Combining N-representability conditions on a budget: 6 electrons in 7 orbitals of Si₅ as a straight chain with spacing 3.10 Å

Si₅, as a straight chain with spacing 3.10 Å. It lies along z. We keep 6 electrons in 7 localized RHF/6-31G orbitals, and freeze the other 64. Filled in the mean field: 1 = s(Si4), 2 = πx(Si4–Si5), 3 = πy(Si4–Si5). Empty: 4 = px(Si3), 5 = πx*(Si4–Si5), 6 = πy*(Si4–Si5), 7 = pz(Si5).

H = Σ h_pq E_pq + ½ Σ (pq|rs)(E_pq E_rs − δ_qr E_ps), where E_pq = a_p†a_q + b_p†b_q, and a and b annihilate up and down electrons. Our bounds are for this finite model, defined by these rounded integrals, with h_pq = h_qp, (pq|rs) = (qp|rs) = (rs|pq) and all others zero. Repulsion integrals under 2 were replaced by their mean field. All energies are in millihartree.
h11 = −1899, h22 = −1335, h33 = −1335, h44 = −865, h55 = −1359, h66 = −1359, h77 = −1258, h17 = −58, h24 = 123, h25 = −150, h36 = −150, h45 = 39
(11|11) = 407, (11|22) = 251, (11|33) = 251, (11|44) = 158, (11|55) = 272, (11|66) = 272, (11|77) = 197, (22|22) = 229, (22|33) = 212, (22|44) = 138, (22|55) = 245, (22|66) = 226, (22|77) = 231, (33|33) = 229, (33|44) = 133, (33|55) = 226, (33|66) = 245, (33|77) = 231, (44|44) = 317, (44|55) = 128, (44|66) = 125, (44|77) = 99, (55|55) = 271, (55|66) = 247, (55|77) = 255, (66|66) = 271, (66|77) = 255, (77|77) = 370
(12|12) = 34, (13|13) = 34, (14|14) = 4, (15|15) = 40, (16|16) = 40, (17|17) = 14, (23|23) = 9, (24|24) = 22, (25|25) = 91, (26|26) = 9, (27|27) = 10, (34|34) = 2, (35|35) = 9, (36|36) = 91, (37|37) = 10, (45|45) = 8, (56|56) = 12, (57|57) = 12, (67|67) = 12
(11|17) = 40, (11|24) = −31, (11|25) = 90, (11|36) = 90, (11|45) = −30, (22|17) = 5, (22|24) = −28, (22|25) = 2, (22|36) = 2, (22|45) = −3, (33|17) = 5, (33|24) = −24, (33|25) = 2, (33|36) = 2, (33|45) = −3, (44|17) = 9, (44|24) = 49, (44|25) = 31, (44|36) = 31, (44|45) = −10, (55|17) = 6, (55|24) = −36, (55|25) = −2, (55|36) = −2, (55|45) = −3, (66|17) = 6, (66|24) = −31, (66|25) = −2, (66|36) = −2, (66|45) = −2, (77|17) = −27, (77|24) = −39, (77|25) = −72, (77|36) = −72, (77|45) = 17
(12|14) = −11, (12|15) = 36, (12|57) = 10, (13|16) = 36, (13|67) = 10, (14|15) = −12, (14|57) = −3, (15|27) = 5, (15|47) = −3, (15|57) = 8, (16|37) = 5, (16|67) = 8, (17|25) = 28, (17|36) = 28, (17|45) = −8, (23|34) = −2, (23|56) = 10, (24|25) = 7, (24|36) = 7, (25|36) = 74, (25|45) = −26, (26|35) = 9, (26|46) = −2, (27|47) = −3, (27|57) = −8, (34|56) = −3, (35|46) = −2, (36|45) = −21, (37|67) = −8, (47|57) = 2

What is the best lower bound on the energy E of the lowest singlet that we can find, if the conditions that we add to P, Q and G may cost 4000 in all? The variational 2-RDM (two-electron reduced density matrix) lower bound, or bootstrap, is a semidefinite program. Its unknowns are the one- and two-body moments (expectation values), and it minimizes ⟨H⟩ under conditions that the true state meets. The moments that it finds, the minimizer, need not be those of any state. They can be taken real, and averaged over spin rotations and the changes of orbitals' signs that leave H unchanged. We start with the sum rules ⟨N⟩ = 6, ⟨E_pq N⟩ = 6⟨E_pq⟩ and ⟨S²⟩ = 0, and with ⟨O†O⟩ ≥ 0 for every O that removes two electrons (the P condition), adds two (Q) or moves one (G).

For orbital 1, say, α1 = a1†a1, β1 = b1†b1, α1′ = 1 − α1, n1 = E11, m1 = 2 − n1, S1 is its spin, and z1 and s1 project on zero and single occupation. A configuration lists the number of electrons in each orbital. The upper bound comes from a truncated configuration-interaction (CI) trial state, here multireference CISD (up to two electrons moved from 2220000, 2020200 or 2110110), at −5689.679. Its main configurations, with their weights rounded down, are 2220000 57.5%, 2020200 12.1%, 2110110 11.4%, 2200020 10.6%, 2000220 4.3%, 2021100 1.0%. We build several such states with the help of full CI, which is affordable here, and pick one with a small error. Full CI also guides the search, by showing how much is left to gain. Numbers are computed in floating point unless they are called proved. Proved bounds are rounded outwards. Unproved energies and gains can be off by 1 in their last digit, as we round them so that they add up. Working uses the printed numbers, an expectation value given without working uses the unrounded moments, and a 0 may be a small number rounded.

P, Q and G give −5698.720, which leaves a gap of 9.041. We show a few of the moments, rounded, in units of 10⁻⁴. We mostly pick ones that differ a lot from the trial state's, or that a test below depends on.
moment | meaning | trial state | minimizer
n4 | electrons in px(Si3) | 253 | 862
z1 | s(Si4) empty | 21 | 124
m3n4 | holes in πy(Si4–Si5) times electrons in px(Si3) | 159 | 1374
S1·S6 | spin correlation of s(Si4) and πy*(Si4–Si5) | 9 | 51
S1·S7 | spin correlation of s(Si4) and pz(Si5) | −38 | −127
E42 | an electron from πx(Si4–Si5) to px(Si3) | −419 | 622
E62E53 | electrons from πx(Si4–Si5) to πy*(Si4–Si5) and from πy(Si4–Si5) to πx*(Si4–Si5) | −4507 | −3376
Against the trial state, the minimizer changes the terms of H that move no electrons by +13.12. Among the others, it saves most on moving two electrons from πx(Si4–Si5) and πy(Si4–Si5) to πx*(Si4–Si5) and πy*(Si4–Si5) (−9.06), then an electron from πx(Si4–Si5) to px(Si3) (−6.41), then two electrons from s(Si4) and πy(Si4–Si5) to πy*(Si4–Si5) and pz(Si5) (−4.83).

Erdahl's T1 condition is ⟨O†O + OO†⟩ ≥ 0 for any sum O of products of three annihilators. The three-body terms cancel. T2 is like T1, but for products of a creator followed by two annihilators. The negative eigenvalues of the whole T1 matrix, over spin orbitals, add up to −5176 in those units, with most weight on products of the orbitals 234 (10%), 256 (6%), 236 (6%) and 157 (5%). Those of T2 add up to −26236, led by 5†34 (3%), 5†36 (3%), 3†25 (3%) and 6†24 (3%).

To find the numbered tests, we scan thousands of simple inequalities at the minimizer, and pick a few that it breaks, favouring short ones with a large estimated gain.

(1) The spin of s(Si4) can't pair fully with πy(Si4–Si5) and pz(Si5) at once. They have spin j ≤ 1, and its product with a spin ½ is at least −(j + 1)/2. So S1·(S3 + S7) ≥ −s1.
⟨s1 + S1·S3 + S1·S7⟩ = 115 + (−50) + (−127) = −62, which is impossible. The trial state gives 41.

(2) W = S1·S7 − S1·S6 vanishes unless s(Si4) has an unpaired electron. If only orbital 7 has one too, W ≥ −¾, and if only 6 has, W ≥ −¼. If both have, W is 0 in the quartet and ±½√3 in the doublets. So, rounding down, W ≥ −⅞ s1.
⟨⅞ s1 + S1·S7 − S1·S6⟩ = ⅞(115) + (−127) − 51 ≈ −77, which is impossible. The trial state gives 47.

(3) The spin of πy*(Si4–Si5) can couple to s(Si4) only while that holds one electron, and S1·S6 is −¾ in a singlet and ¼ in a triplet. So S1·S6 ≤ ¼ s1.
⟨¼ s1 − S1·S6⟩ = ¼(115) − 51 = −22.25, which is impossible. The trial state gives 18.3.

(4) X = β1′ + α7 − α1′ takes integer values, so X(X − 1) ≥ 0.
⟨½X(X − 1)⟩ = ⟨α1′ − α1′β1′ − α1′α7 + β1′α7⟩ = 182 − 124 − 158 + 73 = −27, which is impossible. The trial state gives 28.3. Mixing in 27/55.3 ≈ 49% of the trial state would repair it, so alone it can close at most that much of the gap.

Braces limit O to some orbitals. Three sets in braces give the orbitals for each of O's three factors. Doublet or quartet limits O to that spin. We can ask that a few orbitals have a positive reduced density matrix, with only the electron numbers and spins that the other orbitals can complete. Its higher moments are new unknowns, shared with any other condition on those orbitals. Three-positivity is ⟨O†O⟩ ≥ 0 for every O with terms of degree one and three, with the three-body moments as new unknowns.
A condition's cost is its number of Lagrange multipliers: one for an equation or inequality, and r(r + 1)/2 for each spin block with r rows, which makes 3724 for P, Q and G. Its least eigenvalue is that of its matrix at the current minimizer, in the moments' units, with a row for each distinct product of operators. Its gain is the rise in the bound when we add it and solve again. A density matrix has a row for each allowed state. Higher moments are chosen to make the least eigenvalue as large as possible, even where kept conditions share them.
These are the candidates, each tried on its own. Some come from the tests. The others are of types drawn at random, with any orbitals picked from many choices for a large estimated gain, at this minimizer or at the one with another candidate added.
condition | cost | least eigenvalue | gain
(a) (4) alone | 1 | – | 0.146
(b) density matrix of {1,3,7} | 105 | −2.7 | 0.416
(c) T1 on {1,2,4,5,7} | 875 | −96 | 0.773
(d) density matrix of {1,4,5,6} | 902 | −2.4 | 0.847
(e) density matrix of {1,3,6,7} | 902 | −3.2 | 1.847
(f) T1 on {1,4,5}{1,5,6}{2,3,7} | 1074 | −83 | 0.696
(g) three-positivity on {1,6,7} | 1094 | −23 | 0.361
(h) quartet T2 on {2,3,4,5,6} | 1275 | −309 | 1.002

Do the gains add? We try some pairs.
conditions | cost | sum of their gains | gain together
(a) and (b) | 106 | 0.562 | 0.416
(a) and (g) | 1095 | 0.507 | 0.361
(b) and (e) | 1007 | 2.263 | 1.847
(b) and (f) | 1179 | 1.112 | 0.821
(b) and (g) | 1199 | 0.777 | 0.465
(b) and (h) | 1380 | 1.418 | 1.322
(c) and (h) | 2150 | 1.775 | 1.688
(d) and (g) | 1996 | 1.208 | 0.931
(e) and (h) | 2177 | 2.849 | 2.632
(f) and (g) | 2168 | 1.057 | 0.817
(f) and (h) | 2349 | 1.698 | 1.590
(g) and (h) | 2369 | 1.363 | 1.308
Of these pairs, (b) and (e) overlap most, by 0.416. No pair gains much more than its parts.

These are all the combinations that fit the budget and leave no room for another candidate.
conditions | cost | sum of their gains | gain together
(a), (b), (c), (d), (e) and (f) | 3859 | 4.725 | 2.433
(a), (b), (c), (d), (e) and (g) | 3879 | 4.390 | 2.395
(a), (b), (c), (d) and (h) | 3158 | 3.184 | 2.138
(a), (b), (c), (e) and (h) | 3158 | 4.184 | 2.868
(a), (b), (c), (f) and (g) | 3149 | 2.392 | 1.132
(a), (b), (c), (f) and (h) | 3330 | 3.033 | 1.980
(a), (b), (c), (g) and (h) | 3350 | 2.698 | 1.869
(a), (b), (d), (e) and (h) | 3185 | 4.258 | 2.892
(a), (b), (d), (f) and (g) | 3176 | 2.466 | 1.184
(a), (b), (d), (f) and (h) | 3357 | 3.107 | 1.952
(a), (b), (d), (g) and (h) | 3377 | 2.772 | 1.784
(a), (b), (e), (f) and (g) | 3176 | 3.466 | 2.044
(a), (b), (e), (f) and (h) | 3357 | 4.107 | 2.782
(a), (b), (e), (g) and (h) | 3377 | 3.772 | 2.632
(a), (b), (f), (g) and (h) | 3549 | 2.621 | 1.735
(a), (c), (d), (e) and (h) | 3955 | 4.615 | 3.050
(a), (c), (d), (f) and (g) | 3946 | 2.823 | 1.404
(a), (c), (e), (f) and (g) | 3946 | 3.823 | 2.202
(a), (d), (e), (f) and (g) | 3973 | 3.897 | 2.305
We keep (a), (c), (d), (e) and (h). Adding up the separate gains would have chosen (a), (b), (c), (d), (e) and (f), and lost 0.617.

The gap is now 5.991. What is still wrong with the minimizer?
moment | meaning | trial state | minimizer
n4 | electrons in px(Si3) | 253 | 538
m3n4 | holes in πy(Si4–Si5) times electrons in px(Si3) | 159 | 750
S3·S5 | spin correlation of πy(Si4–Si5) and πx*(Si4–Si5) | −246 | −96
E52 | an electron from πx(Si4–Si5) to πx*(Si4–Si5) | −107 | −37
E62E53 | electrons from πx(Si4–Si5) to πy*(Si4–Si5) and from πy(Si4–Si5) to πx*(Si4–Si5) | −4507 | −3536
Against the trial state, the minimizer changes the terms of H that move no electrons by +9.99. Among the others, it saves most on moving two electrons from πx(Si4–Si5) and πy(Si4–Si5) to πx*(Si4–Si5) and πy*(Si4–Si5) (−7.49), then an electron from πx(Si4–Si5) to πx*(Si4–Si5) (−3.59), then an electron from πx(Si4–Si5) to px(Si3) (−3.12).

The negative eigenvalues of T1 add up to −556, led by 134 (15%), 157 (8%), 235 (8%) and 256 (8%). Those of T2 add up to −4285, led by 6†36 (4%), 3†36 (4%), 3†25 (3%) and 5†36 (3%).

T2′ extends T2 by letting each of its two squares add its own single annihilators, on any of the same orbitals, to O.
Leaving out each addition in turn would lose 0.000, 0.158, 0.182, 0.954 and 0.655. So (4) could now be dropped. For comparison, P, Q and G would leave 6.749 with all of T1 at a cost of 6958, or 2.403 with all of T2′ at a cost of 74781.

For the conditions that we kept, the Lagrange multipliers write H as a constant plus terms with nonnegative expectation values (a sum-of-squares certificate, too long to print). Rounding them and the trial state, checking in exact arithmetic and rounding the result outwards proves −5695.671 ≤ E ≤ −5689.679.
Evaluating the certificate in the trial state shows where the remaining gap is, rounded so as to add up: 0.674 in P, 0.609 in Q, 2.494 in G, 0.352 in T1 on {1,2,4,5,7}, 0.348 in the density matrix of {1,4,5,6}, 0.585 in the density matrix of {1,3,6,7} and 0.929 in quartet T2 on {2,3,4,5,6}. The other condition has under 0.001. Full CI gives −5690.526, so 0.847 of the gap is the trial state's own error.